Choosing N-representability conditions beyond P, Q and G: 6 electrons in 6 orbitals of the molecule [NH2][Be][F]

The molecule BeFH₂N (SMILES [NH2][Be][F]). It lies in the yz plane. Bond lengths in Å: N–Be 1.51. We keep 6 electrons in 6 localized RHF/6-31G* orbitals, and freeze the other 16. Filled in the mean field: 1 = σ(N–Be), 2 = px(F), 3 = px(N). Empty: 4 = py(Be), 5 = px(Be), 6 = σ*(N–Be).

H = Σ h_pq E_pq + ½ Σ (pq|rs)(E_pq E_rs − δ_qr E_ps), where E_pq = a_p†a_q + b_p†b_q, and a and b annihilate up and down electrons. Our bounds are for this finite model, defined by these rounded integrals, with h_pq = h_qp, (pq|rs) = (qp|rs) = (rs|pq) and all others zero. All energies are in millihartree.
h11 = −2959, h22 = −2269, h33 = −2408, h44 = −1650, h55 = −1676, h66 = −1594, h16 = −284, h23 = 4, h25 = 59, h35 = 195
(11|11) = 735, (11|22) = 221, (11|33) = 561, (11|44) = 340, (11|55) = 368, (11|66) = 513, (22|22) = 846, (22|33) = 188, (22|44) = 329, (22|55) = 330, (22|66) = 271, (33|33) = 584, (33|44) = 278, (33|55) = 329, (33|66) = 417, (44|44) = 367, (44|55) = 325, (44|66) = 327, (55|55) = 359, (55|66) = 341, (66|66) = 413
(13|13) = 70, (14|14) = 14, (15|15) = 14, (16|16) = 99, (23|23) = 1, (24|24) = 4, (25|25) = 41, (26|26) = 5, (34|34) = 3, (35|35) = 55, (36|36) = 21, (45|45) = 17, (46|46) = 27, (56|56) = 27
(11|16) = 122, (11|23) = −4, (11|25) = 21, (11|35) = −73, (22|16) = −19, (22|23) = −6, (22|25) = −131, (22|35) = 30, (33|16) = 104, (33|23) = −8, (33|25) = 18, (33|35) = −108, (44|16) = −22, (44|23) = 2, (44|35) = 16, (55|16) = −2, (55|23) = 2, (55|25) = 6, (55|35) = 6, (66|16) = 56, (66|23) = −1, (66|25) = 9, (66|35) = −32
(12|15) = 1, (12|36) = −1, (12|56) = −1, (13|15) = −4, (13|26) = −2, (13|36) = 10, (13|56) = −32, (14|46) = −17, (15|36) = −15, (15|56) = −9, (16|23) = −4, (16|25) = −1, (16|35) = −55, (23|25) = 3, (23|35) = 5, (24|34) = 1, (24|45) = 2, (26|56) = 1, (34|45) = 5, (36|56) = 6

How cheaply can we bound the energy E of the lowest singlet to within 0.07? The variational 2-RDM (two-electron reduced density matrix) lower bound, or bootstrap, is a semidefinite program. Its unknowns are the one- and two-body moments (expectation values), and it minimizes ⟨H⟩ under conditions that the true state meets. The moments that it finds, the minimizer, need not be those of any state. They can be taken real, and averaged over spin rotations and the changes of orbitals' signs that leave H unchanged. We start with the sum rules ⟨N⟩ = 6, ⟨E_pq N⟩ = 6⟨E_pq⟩ and ⟨S²⟩ = 0, and with ⟨O†O⟩ ≥ 0 for every O that removes two electrons (the P condition), adds two (Q) or moves one (G). At each step we try further conditions, going on to larger ones, up to a limit, if none gains much. We shortlist them by their results, and from that list keep the cheapest that meets the target, or else the cheapest that gains at least nine tenths as much as the best.

For orbital 1, say, α1 = a1†a1, β1 = b1†b1, α1′ = 1 − α1, n1 = E11, m1 = 2 − n1, S1 is its spin, and z1, s1 and d1 project on zero, single and double occupation. A configuration lists the number of electrons in each orbital. The upper bound comes from a trial state, here the lowest singlet eigenvector, at −9383.782. Its main configurations, with their weights rounded down, are 222000 98.9%, 121011 0.36%, 220020 0.28%, 022002 0.19%, 221010 0.07%, 202020 0.05%. Numbers are computed in floating point unless they are called proved. Proved bounds are rounded outwards. Unproved energies and gains can be off by 1 in their last digit, as we round them so that they add up. Working uses the printed numbers, an expectation value given without working uses the unrounded moments, and a 0 may be a small number rounded.

Step 1. P, Q and G give −9384.928, which leaves a gap of 1.146. We show a few of the moments, rounded, in units of 10⁻⁴. We mostly pick ones that differ a lot from the trial state's, or that a test below depends on.
moment | meaning | trial state | minimizer
n4 | electrons in py(Be) | 1 | 24
z1 | σ(N–Be) empty | 21 | 26
m1m2 | holes in σ(N–Be) times holes in px(F) | 0 | 53
m1n6 | holes in σ(N–Be) times electrons in σ*(N–Be) | 118 | 130
m3n6 | holes in px(N) times electrons in σ*(N–Be) | 46 | 67
S1·S5 | spin correlation of σ(N–Be) and px(Be) | 8 | 14
E52² | a pair from px(F) to px(Be) | −483 | −731
Against the trial state, the minimizer changes the terms of H that move no electrons by +1.22. Among the others, it saves most on moving a pair from px(F) to px(Be) (−1.02), then two electrons from σ(N–Be) and px(N) to px(Be) and σ*(N–Be) (−0.62), then a pair from σ(N–Be) to py(Be) (−0.40).
With K = n4 + n5 + n6 electrons excited, ⟨K(K − 1)⟩/⟨K⟩ would be 1 for double excitations alone. It is 0.98 in the trial state and 1.71 in the minimizer, whose excitations come in larger bunches.

To find the numbered tests, we scan thousands of simple inequalities at the minimizer, and pick a few that it breaks, favouring short ones with a large estimated gain. For contrast, we sometimes add one that it meets.

(1) The spin of px(Be) can couple to σ(N–Be) only while that holds one electron, and S1·S5 is −¾ in a singlet and ¼ in a triplet. So S1·S5 ≤ ¼ s1.
⟨¼ s1 − S1·S5⟩ = ¼(33) − 14 = −5.75, which is impossible. The trial state gives 1.5. Mixing in 5.75/7.25 ≈ 79% of the trial state would repair it, so alone it can close at most that much of the gap.

(2) An odd number of electrons in σ(N–Be), px(N) and σ*(N–Be) leaves a net spin. With Y = m1 + m3 − n6 − 1 and T = S1 + S3 + S6, Y + 2Tz is odd, so its square is at least 1, and averaging over rotations gives 3Y² + 4T² ≥ 3.
⟨Y²⟩ = ⟨1 − m1 − m3 + 3 n6 + 2 z1 + 2 z3 + 2 d6 + 2 m1m3 − 2 m1n6 − 2 m3n6⟩ = 10000 − 86 − 113 + 3(85) + 2(26) + 2(33) + 2(26) + 2(43) − 2(130) − 2(67) = 9918
⟨T²⟩ = ⟨¾ s1 + ¾ s3 + ¾ s6 + 2 S1·S3 + 2 S1·S6 + 2 S3·S6⟩ = ¾(33) + ¾(47) + ¾(33) + 2(−16) + 2(−24) + 2(12) = 28.75
⟨3Y² + 4T² − 3⟩ = 3(9918) + 4(28.75) − 30000 = −131, which is impossible. The trial state gives 0.7.

Erdahl's T1 condition is ⟨O†O + OO†⟩ ≥ 0 for any sum O of products of three annihilators. The three-body terms cancel. T2 is like T1, but for products of a creator followed by two annihilators. Braces limit O to some orbitals. Three sets in braces give the orbitals for each of O's three factors. Doublet or quartet limits O to that spin. We can ask that a few orbitals have a positive reduced density matrix, with only the electron numbers and spins that the other orbitals can complete. Its higher moments are new unknowns, shared with any other condition on those orbitals.
A condition's cost is its number of Lagrange multipliers: one for an equation or inequality, and r(r + 1)/2 for each spin block with r rows, which makes 2034 for P, Q and G. Its least eigenvalue is that of its matrix at the current minimizer, in the moments' units, with a row for each distinct product of operators. Its gain is the rise in the bound when we add it and solve again. A density matrix has a row for each allowed state. Higher moments are chosen to make the least eigenvalue as large as possible, even where kept conditions share them.
To search for good orbitals for a type of condition, we estimate the gains of many choices, solve with up to three of the most promising, and list the best. Other candidates may just take the orbitals of a numbered test. In all we solve with 16 conditions, and list 10.
condition | cost | least eigenvalue | gain
(1) alone | 1 | – | 0.069
(2) for every choice of orbitals | 20 | – | 0.257
quartet T2 on {2}†{1,5,6}{3,5,6} | 21 | −5.3 | 0.156
(1) for every choice of orbitals | 30 | – | 0.086
quartet T1 on {1,2,3,5,6} | 55 | −5.4 | 0.414
density matrix of {1,3,6} | 105 | −0.52 | 0.468
density matrices of all pairs | 225 | −2.9 | 0.198
doublet T1 on {1,2}{1,6}{3,4,5} | 231 | −9.2 | 0.464
T1 on {1,6}{3,5}{1,2,3} | 246 | −9.2 | 0.550
quartet T2 on {1,3,5,6} | 300 | −9.2 | 0.610
We keep T1 on {1,6}{3,5}{1,2,3}, and the gap falls to 0.596.

Step 2. The unit is now 10⁻⁵.
moment | meaning | trial state | minimizer
d4 | py(Be) doubly occupied | 7 | 62
n4 | electrons in py(Be) | 14 | 137
m1m2 | holes in σ(N–Be) times holes in px(F) | 1 | 208
S3·S4 | spin correlation of px(N) and py(Be) | 0 | −39
E52² | a pair from px(F) to px(Be) | −4831 | −5999
⟨K(K − 1)⟩/⟨K⟩ is 1.43, against 0.98 in the trial state.

(3) The spin of py(Be) can't pair fully with σ(N–Be) and px(N) at once. They have spin j ≤ 1, and its product with a spin ½ is at least −(j + 1)/2. So S4·(S1 + S3) ≥ −s4.
⟨s4 + S1·S4 + S3·S4⟩ = 12 + (−8) + (−39) = −35, which is impossible. The trial state gives 0.

(4) An orbital that is empty or doubly occupied acts as a spin ½ (Anderson's pseudospin), which adding a pair flips. W = ¼[(n2 − 1)(n3 − 1) + (E23² + E32²)] is a product of the pseudospins of px(F) and px(N). It is ¼ or −¾ if neither is singly occupied, and otherwise 0. So W ≤ ¼(1 − s3).
⟨¼(1 − s3) − W⟩ = ⟨¼ m2 + ½ z3 − ¼ m2m3 − ½ E32²⟩ = ¼(195) + ½(328) − ¼(140) − ½(328) = 13.75, so it holds. The trial state gives 56.

(5) An odd number of electrons in px(N) leaves a net spin. With Y = m3 − 1 and T = S3 + 2 S4, Y + 2Tz is odd, so 3Y² + 4T² ≥ 3.
⟨Y²⟩ = ⟨1 − m3 + 2 z3⟩ = 100000 − 1146 + 2(328) = 99510
⟨T²⟩ = ⟨¾ s3 + 3 s4 + 4 S3·S4⟩ = ¾(490) + 3(12) + 4(−39) = 247.5
⟨3Y² + 4T² − 3⟩ = 3(99510) + 4(247.5) − 300000 = −480, which is impossible. The trial state gives 0.

Occupation probabilities are only the diagonal of a density matrix: each pattern of up and down electrons on the orbitals gets a nonnegative probability.
We solve with 16 conditions, and list 8.
condition | cost | least eigenvalue | gain
(3) alone | 1 | – | 0.037
(5) for every choice of orbitals | 30 | – | 0.035
occupation probabilities of {2,4,5} | 36 | −0.84 | 0.023
doublet T1 on {6}{1,3,4}{1,3,4} | 45 | −41 | 0.090
T1 on {4}{1,3}{5,6} | 46 | −24 | 0.086
quartet T1 | 210 | −16 | 0.066
T1 on {2,3,5,6} | 220 | −58 | 0.138
quartet T2 on {1,3,5,6} | 300 | −52 | 0.224
We keep quartet T2 on {1,3,5,6}, and the gap falls to 0.372.

Step 3.
moment | meaning | trial state | minimizer
n4 | electrons in py(Be) | 14 | 126
m1n4 | holes in σ(N–Be) times electrons in py(Be) | 24 | 179
m1n6 | holes in σ(N–Be) times electrons in σ*(N–Be) | 1178 | 1230
m2n4 | holes in px(F) times electrons in py(Be) | 3 | 250
E52² | a pair from px(F) to px(Be) | −4831 | −5476
⟨K(K − 1)⟩/⟨K⟩ is 1.31, against 0.98 in the trial state.

(6) X = n4 + n6 − m1, the electrons in σ(N–Be), py(Be) and σ*(N–Be) less 2, takes integer values, so X² ≥ X.
⟨X⟩ = ⟨n4 + n6 − m1⟩ = 126 + 816 − 838 = 104
⟨X²⟩ = ⟨m1 + n4 + n6 + 2 z1 + 2 d4 + 2 d6 − 2 m1n4 − 2 m1n6 + 2 n4n6⟩ = 838 + 126 + 816 + 2(233) + 2(53) + 2(221) − 2(179) − 2(1230) + 2(27) = 30
⟨½X(X − 1)⟩ = ½(30) − ½(104) = −37, which is impossible. The trial state gives 34. So alone it can close at most 37/71 ≈ 52% of the gap.

(7) This tests the amplitude for moving a pair from px(F) to px(N) with the T1 operators u = a2b2a4 and v = a3b3a4, writing (u,v) for ⟨u†v + vu†⟩.
(u,u) = ⟨α2β2α4 + α2′β2′α4′⟩ = ⟨½ n4 + z2 − ½ m2n4⟩ = ½(126) + 78 − ½(250) = 16
(v,v) = ⟨α3β3α4 + α3′β3′α4′⟩ = ⟨½ n4 + z3 − ½ m3n4⟩ = ½(126) + 322 − ½(55) = 357.5
(u,v) = ⟨a3†b3†b2a2⟩ = ⟨½ E32²⟩ = ½(299) = 149.5
For O = 3u − v, (O,O) = 9(16) + 357.5 − 6(149.5) = −395.5, which is impossible. The trial state gives 116.

T2′ extends T2 by letting each of its two squares add its own single annihilators, on any of the same orbitals, to O.
We solve with 19 conditions, and list 11.
condition | cost | least eigenvalue | gain
(6) alone | 1 | – | 0.005
T1 on {4}{2,3}{2,3} | 11 | −41 | 0.129
occupation probabilities of {2,3,5} | 36 | −0.74 | 0.005
quartet T2 on {2,3,4,5}†{2,4}{3,4} | 78 | −32 | 0.060
T2′ on {3,4} | 81 | −2.1 | 0.000
density matrix of {1,4,6} | 105 | −1.4 | 0.023
(7) for every choice of orbitals | 120 | – | 0.119
doublet T1 on {2,3,4,5} | 210 | −60 | 0.211
quartet T1 | 210 | −16 | 0.022
T1 on {2,3,4,5} | 220 | −60 | 0.211
T1 on {2,3,5,6} | 220 | −47 | 0.141
We keep doublet T1 on {2,3,4,5}, and the gap falls to 0.161.

Step 4.
moment | meaning | trial state | minimizer
n4 | electrons in py(Be) | 14 | 50
m1m2 | holes in σ(N–Be) times holes in px(F) | 1 | 70
m1n4 | holes in σ(N–Be) times electrons in py(Be) | 24 | 65
m1n6 | holes in σ(N–Be) times electrons in σ*(N–Be) | 1178 | 1208
E41² | a pair from σ(N–Be) to py(Be) | −1509 | −2263
Against the trial state, the minimizer changes the terms of H that move no electrons by +0.338. Among the others, it saves most on moving a pair from σ(N–Be) to py(Be) (−0.106), then two electrons from σ(N–Be) and px(N) to px(Be) and σ*(N–Be) (−0.100), then a pair from σ(N–Be) to σ*(N–Be) (−0.079).

(8) This tests the amplitude for moving two electrons from px(N) and px(Be) to σ(N–Be) and σ*(N–Be) with the T1 operators u = a1a4a6 and v = a3a4a5.
(u,u) = ⟨α1α4α6 + α1′α4′α6′⟩ = ⟨½ m1 − ¼ m1n4 − ¼ m1n6 + ¼ n4n6 + ⅓ S1·S4 + ⅓ S1·S6 + ⅓ S4·S6⟩ = ½(821) − ¼(65) − ¼(1208) + ¼(3) + ⅓(−3) + ⅓(−243) + ⅓(0) = 11
(v,v) = ⟨α3α4α5 + α3′α4′α5′⟩ = ⟨½ m3 − ¼ m3n4 − ¼ m3n5 + ¼ n4n5 + ⅓ S3·S4 + ⅓ S3·S5 + ⅓ S4·S5⟩ = ½(1102) − ¼(24) − ¼(1676) + ¼(55) + ⅓(−12) + ⅓(−298) + ⅓(1) ≈ 37
(u,v) = ⟨a1†a6†a5a3⟩ = ⟨⅙ E13E65 − ⅙ E63E15⟩ = ⅙(196) − ⅙(48) ≈ 24.7
For O = 3u − 2v, (O,O) = 9(11) + 4(37) − 12(24.7) ≈ −49, which is impossible. The trial state gives 8.2. So alone it can close at most 49/57.2 ≈ 86% of the gap.

We solve with 41 conditions, and list 12. From a long list like this one we also drop some at random, but never the best of all.
condition | cost | least eigenvalue | gain
(8) alone | 1 | – | 0.005
T1 on {1,2,3} | 37 | 98984 | 0.000
quartet T2 on {2,5}†{1,3,6}{2,3,6} | 78 | −2.6 | 0.002
density matrix of {2,4,5} | 105 | −0.94 | 0.030
doublet T1 on {2,3,5,6} | 210 | −4.3 | 0.005
T1 on {2,3,4,5} | 220 | 0 | 0.000
T1 on {1,3,4,6} | 220 | −7.8 | 0.009
T2′ on {2,4,5} | 606 | −5.2 | 0.022
T2′ on {2,3,5}†{1,6}{3,5} | 673 | −2.3 | 0.006
doublet T1 on {1,2,3,5,6} | 820 | −10 | 0.019
density matrix of {1,2,4,5} | 860 | −0.89 | 0.075
T1 on {1,3,4,5,6} | 875 | −9.8 | 0.020
The last addition has cut the gain of T1 on {2,3,4,5} from 0.211 to 0.000. We keep the density matrix of {1,2,4,5}, and the gap falls to 0.086.

Step 5.
moment | meaning | trial state | minimizer
m2 | holes in px(F) | 124 | 133
n4 | electrons in py(Be) | 14 | 21
m1m2 | holes in σ(N–Be) times holes in px(F) | 1 | 12
E61² | a pair from σ(N–Be) to σ*(N–Be) | −8838 | −8909
E61E53 | electrons from σ(N–Be) to σ*(N–Be) and from px(N) to px(Be) | 11368 | 11457

We solve with 18 conditions, and list 9.
condition | cost | least eigenvalue | gain
density matrix of {2,4,5} | 105 | 0 | 0.000
quartet T1 | 210 | −1.1 | 0.001
quartet T2 on {2,3,5,6} | 300 | −0.38 | 0.001
T2′ on {2,3,4} | 606 | −1.4 | 0.000
density matrix of {1,3,5,6} | 860 | −0.16 | 0.053
T1 on {1,2,3,5,6} | 875 | −5.6 | 0.004
T1 on {2,3,5}{1,2,5,6}{1,3,4,5,6} | 1901 | −5.6 | 0.004
all of T1 | 2695 | −7.7 | 0.012
quartet T2 | 4095 | −5.7 | 0.017
We keep the density matrix of {1,3,5,6}, and the gap falls to 0.033.

These five additions cost 2476, and meet the target. Leaving out each addition in turn would lose 0.008, 0.000, 0.000, 0.045 and 0.053. So quartet T2 on {1,3,5,6}, the costliest that the target can spare, could now be dropped, which would save 300 and leave a gap of 0.033. For comparison, P, Q and G would leave 0.160 with all of T1 at a cost of 2695, or 0.006 with all of T2′ at a cost of 30201.

For the conditions that we kept, the Lagrange multipliers write H as a constant plus terms with nonnegative expectation values (a sum-of-squares certificate, too long to print). Rounding them and the trial state, checking in exact arithmetic and rounding the result outwards proves −9383.816 ≤ E ≤ −9383.782.
Evaluating the certificate in the trial state shows where the remaining gap is, rounded so as to add up: 0.003 in P, 0.004 in Q, 0.010 in G, 0.004 in T1 on {1,6}{3,5}{1,2,3}, 0.006 in the density matrix of {1,2,4,5} and 0.006 in the density matrix of {1,3,5,6}. The other conditions have under 0.001 each.